Density-matrix bounds for nitrous oxide (N₂O) as the orbital space grows

The model geometry is linear, with these bond lengths in Å: N1–N2 1.13; N2–O 1.17. H(M) is the Coulomb Hamiltonian of 10 electrons in the 5 highest filled orbitals of restricted Hartree–Fock/cc-pVTZ and the first M − 5 of their MP2 natural virtual orbitals, with 6 inner orbitals (6 a₁) kept full. This finite model is defined by its integrals in double precision, and its lower bounds say nothing about the continuum.

Orbitals (C2v labels; main atomic weights; outer means beyond the valence shells):
1 (b₁), 2 (b₂): π(N1–N2, N2–O); N2 2p 51%, O 2p 32%
3 (a₁): σ on N1; N1 2p 47%, N1 2s 38%
4 (b₁), 5 (b₂): mixed π; O 2p 54%, N1 2p 40%
6 (b₁), 7 (b₂): π*(N1–N2, N2–O); N2 2p 44%, N1 2p 41%
8 (a₁): partly outer σ
9 (b₁), 10 (b₂): outer O pπ
11 (a₁): partly outer σ

E(M) is its lowest singlet eigenvalue, in millihartree (mEh) from the Hartree–Fock determinant Φ, at −183.7495 hartree. How tight are the lower bounds at M = 7, 8, 10 and 11, and does a bound for one space hold in the next?

Energy bounds are rounded outwards (lower ones down, upper ones up), and the tabulated MP2, CCSD and CCSD(T) energies towards E. The gaps and percentages that follow come from the printed numbers.

⟨H⟩ is linear in the one- and two-electron density matrices (the moments), so its minimum under conditions that every state obeys is a lower bound, here certified in interval arithmetic. The minimizing moments are called the optimum. With annihilators a, occupations n = a†a and their total N, ⟨B†B⟩ ≥ 0 for any linear combination B of monomials aa (D), a†a† (Q) or a†a (G). For aaa (T1) or a†aa (T2), the three-electron terms cancel in ⟨B†B + BB†⟩ ≥ 0. The moments are spin-invariant, and obey the sum rules ⟨X(N − 10)⟩ = ⟨XS_z⟩ = 0 for X = 1 or a†a.

The MP2 occupations of orbitals 6 to 11 are 0.075, 0.075, 0.017, 0.0087, 0.0087, 0.0063. Full CI gives the trial states Ψ, which are numerically exact.
M | determinants | totally symmetric singlet functions | distinct moments | E ≤
7 | C(7,5)² = 441 | 69 | 239 | −108.098
8 | C(8,5)² = 3,136 | 326 | 337 | −132.121
10 | C(10,5)² = 63,504 | 5,068 | 806 | −172.921
11 | C(11,5)² = 213,444 | 15,512 | 1,081 | −180.591

Lower bounds, each with its gap over the correlation energy −E(M) and its seconds:
M | DQ | DQG | DQG+T1 | DQG+T1+T2
7 | −344 (218%, 0.07) | −112.62 (4.2%, 0.2) | −112.15 (3.7%, 0.3) | −108.718 (0.57%, 1.3)
8 | −633 (379%, 0.1) | −139.71 (5.7%, 0.2) | −137.28 (3.9%, 0.5) | −132.859 (0.56%, 2.5)
10 | −1097 (534%, 0.5) | −189.25 (9.4%, 0.8) | −181.59 (5.0%, 2.1) | −174.166 (0.72%, 19)
11 | −1559 (763%, 1.2) | −201.7 (12%, 1.8) | −192.47 (6.6%, 5.5) | −181.942 (0.75%, 43)

At M = 7 (moments are uncertified), the DQG optimum violates T1, for example on orbitals 1 [π(N1–N2, N2–O)], 3 [σ on N1], 4 [mixed π] and 6 [π*(N1–N2, N2–O)]. Take B₁ = a₄↑a₃↓a₃↑, B₂ = a₄↑a₁↓a₁↑, B₃ = a₄↓a₄↑a₁↑ and B₄ = a₆↓a₆↑a₄↑ (braces are anticommutators).
rounded mean of | Ψ | DQG
{B₁†, B₁} = n₃↑n₃↓n₄↑ + (1−n₃↑)(1−n₃↓)(1−n₄↑) = 1 − n₃↑ − n₃↓ − n₄↑ + n₃↑n₃↓ + n₃↑n₄↑ + n₃↓n₄↑ | 0.969526 | 0.966781
{B₂†, B₂} = n₁↑n₁↓n₄↑ + (1−n₁↑)(1−n₁↓)(1−n₄↑) | 0.956856 | 0.954268
{B₃†, B₃} = n₁↑n₄↑n₄↓ + (1−n₁↑)(1−n₄↑)(1−n₄↓) | 0.948310 | 0.944478
{B₄†, B₄} = n₄↑n₆↑n₆↓ + (1−n₄↑)(1−n₆↑)(1−n₆↓) | 0.006929 | 0.007250
{B₁†, B₂} = [n₄↑ + (1−n₄↑)]a†₃↑a†₃↓a₁↓a₁↑ = a†₃↑a†₃↓a₁↓a₁↑ | 0.002248 | 0.002924
{B₁†, B₃} = −[n₄↑ + (1−n₄↑)]a†₃↑a†₃↓a₄↓a₁↑ = −a†₃↑a†₃↓a₄↓a₁↑ | −0.001079 | −0.001094
{B₁†, B₄} = [n₄↑ + (1−n₄↑)]a†₃↑a†₃↓a₆↓a₆↑ = a†₃↑a†₃↓a₆↓a₆↑ | −0.031161 | −0.033774
{B₂†, B₃} = −[n₁↑n₄↑ − (1−n₁↑)(1−n₄↑)]a†₁↓a₄↓ = (1 − n₁↑ − n₄↑)a†₁↓a₄↓ | 0.001886 | 0.002131
{B₂†, B₄} = [n₄↑ + (1−n₄↑)]a†₁↑a†₁↓a₆↓a₆↑ = a†₁↑a†₁↓a₆↓a₆↑ | −0.062901 | −0.071577
{B₃†, B₄} = −[n₄↑ + (1−n₄↑)]a†₁↑a†₄↓a₆↓a₆↑ = −a†₁↑a†₄↓a₆↓a₆↑ | 0.025168 | 0.026464
For B = 4B₁ + 8B₂ − 3B₃ + 106B₄, the last column gives ⟨B†B + BB†⟩ = 16×0.966781 + 64×0.954268 + 9×0.944478 + 11236×0.007250 + 64×0.002924 + 24×0.001094 − 848×0.033774 − 48×0.002131 − 1696×0.071577 − 636×0.026464 = −0.251994, against 14.108002 in Ψ. Alone, this 4×4 block gains next to nothing.

At M = 7, the DQG optimum violates T2, for example on orbitals 1, 2 [π(N1–N2, N2–O)], 4, 5 [mixed π] and 6, 7 [π*(N1–N2, N2–O)]. Take B₁ = a†₅↓a₇↑a₄↑, B₂ = a†₂↓a₇↑a₁↑ and B₃ = a†₇↓a₇↑a₆↑.
rounded mean of | Ψ | DQG
{B₁†, B₁} = n₄↑(1−n₅↓)n₇↑ + (1−n₄↑)n₅↓(1−n₇↑) = n₅↓ − n₄↑n₅↓ + n₄↑n₇↑ − n₅↓n₇↑ | 0.0277 | 0.0326
{B₂†, B₂} = n₁↑(1−n₂↓)n₇↑ + (1−n₁↑)n₂↓(1−n₇↑) | 0.0107 | 0.0129
{B₃†, B₃} = n₆↑n₇↑(1−n₇↓) + (1−n₆↑)(1−n₇↑)n₇↓ | 0.0136 | 0.0108
{B₁†, B₂} = [n₇↑ + (1−n₇↑)]a†₂↓a†₄↑a₅↓a₁↑ = a†₂↓a†₄↑a₅↓a₁↑ | 0.0007 | 0.0006
{B₁†, B₃} = [n₇↑ + (1−n₇↑)]a†₄↑a†₇↓a₆↑a₅↓ = a†₄↑a†₇↓a₆↑a₅↓ | 0.0162 | 0.0175
{B₂†, B₃} = [n₇↑ + (1−n₇↑)]a†₁↑a†₇↓a₆↑a₂↓ = a†₁↑a†₇↓a₆↑a₂↓ | −0.0057 | −0.0062
For B = B₁ − B₂ − 2B₃, the last column gives ⟨B†B + BB†⟩ = 0.0326 + 0.0129 + 4×0.0108 − 2×0.0006 − 4×0.0175 − 4×0.0062 = −0.0073, against 0.0038 in Ψ. Alone, this 3×3 block gives E ≥ −112.52, closing 2.2% of the gap.

At M = 8, the DQG optimum violates T1, for example on orbitals 3 [σ on N1], 6 [π*(N1–N2, N2–O)] and 8 [partly outer σ]. Take B₁ = a₈↑a₆↓a₆↑ and B₂ = a₈↑a₃↓a₃↑.
rounded mean of | Ψ | DQG
{B₁†, B₁} = n₆↑n₆↓n₈↑ + (1−n₆↑)(1−n₆↓)(1−n₈↑) = 1 − n₆↑ − n₆↓ − n₈↑ + n₆↑n₆↓ + n₆↑n₈↑ + n₆↓n₈↑ | 0.9395 | 0.9385
{B₂†, B₂} = n₃↑n₃↓n₈↑ + (1−n₃↑)(1−n₃↓)(1−n₈↑) | 0.0023 | 0.0005
{B₁†, B₂} = [n₈↑ + (1−n₈↑)]a†₆↑a†₆↓a₃↓a₃↑ = a†₆↑a†₆↓a₃↓a₃↑ | −0.0301 | −0.0405
In the last column the cross term's size exceeds the Cauchy–Schwarz limit √(0.9385×0.0005) = 0.0217. For B = B₁ + 16B₂, ⟨B†B + BB†⟩ = 0.9385 + 256×0.0005 − 32×0.0405 = −0.2295, against 0.5651 in Ψ. Alone, this 2×2 block gives E ≥ −139.54, closing 2.2% of the gap.

At M = 8, the DQG optimum violates T2, for example on orbitals 3 [σ on N1], 6 [π*(N1–N2, N2–O)] and 8 [partly outer σ]. Take B₁ = a†₃↓a₈↑a₆↑ and B₂ = a†₆↓a₈↑a₃↑.
rounded mean of | Ψ | DQG
{B₁†, B₁} = (1−n₃↓)n₆↑n₈↑ + n₃↓(1−n₆↑)(1−n₈↑) = n₃↓ − n₃↓n₆↑ − n₃↓n₈↑ + n₆↑n₈↑ | 0.9523 | 0.9528
{B₂†, B₂} = n₃↑(1−n₆↓)n₈↑ + (1−n₃↑)n₆↓(1−n₈↑) | 0.0013 | −0.0001
{B₁†, B₂} = −[n₈↑ + (1−n₈↑)]a†₆↑a†₆↓a₃↓a₃↑ = −a†₆↑a†₆↓a₃↓a₃↑ | 0.0301 | 0.0405
The last column's −0.0001 for B₂ is already impossible, and the cross term makes it worse. For B = B₁ − 15B₂, ⟨B†B + BB†⟩ = 0.9528 − 225×0.0001 − 30×0.0405 = −0.2847, against 0.3418 in Ψ. Alone, this 2×2 block gives E ≥ −139.56, closing 2.0% of the gap.

The best bounds enclose the fall in E at each step. The last two columns name the first trial state that lies below the smaller space's lower bound.
step | at least | at most | undercuts DQG | undercuts DQ
7 → 8 | −108.718 − (−132.121) = 23.403 | −108.098 − (−132.859) = 24.761 | M = 8 | none here
8 → 10 | −132.859 − (−172.921) = 40.062 | −132.121 − (−174.166) = 42.045 | M = 10 | none here
10 → 11 | −174.166 − (−180.591) = 6.425 | −172.921 − (−181.942) = 9.021 | none here | none here
So a bound does not carry over: the best one for M = 7, 8 or 10 is provably false in the next space.

Floating-point approximations, and the side of E(M) on which the bounds put them:
M | MP2 | CCSD | CCSD(T)
7 | −95.8 above | −101.4 above | −106.99 above
8 | −128.4 above | −124.8 above | −130.78 above
10 | −165.5 above | −166.7 above | −171.17 above
11 | −172.8 above | −174.1 above | −178.78 above
With all 79 virtual orbitals, MP2 gives −336.2.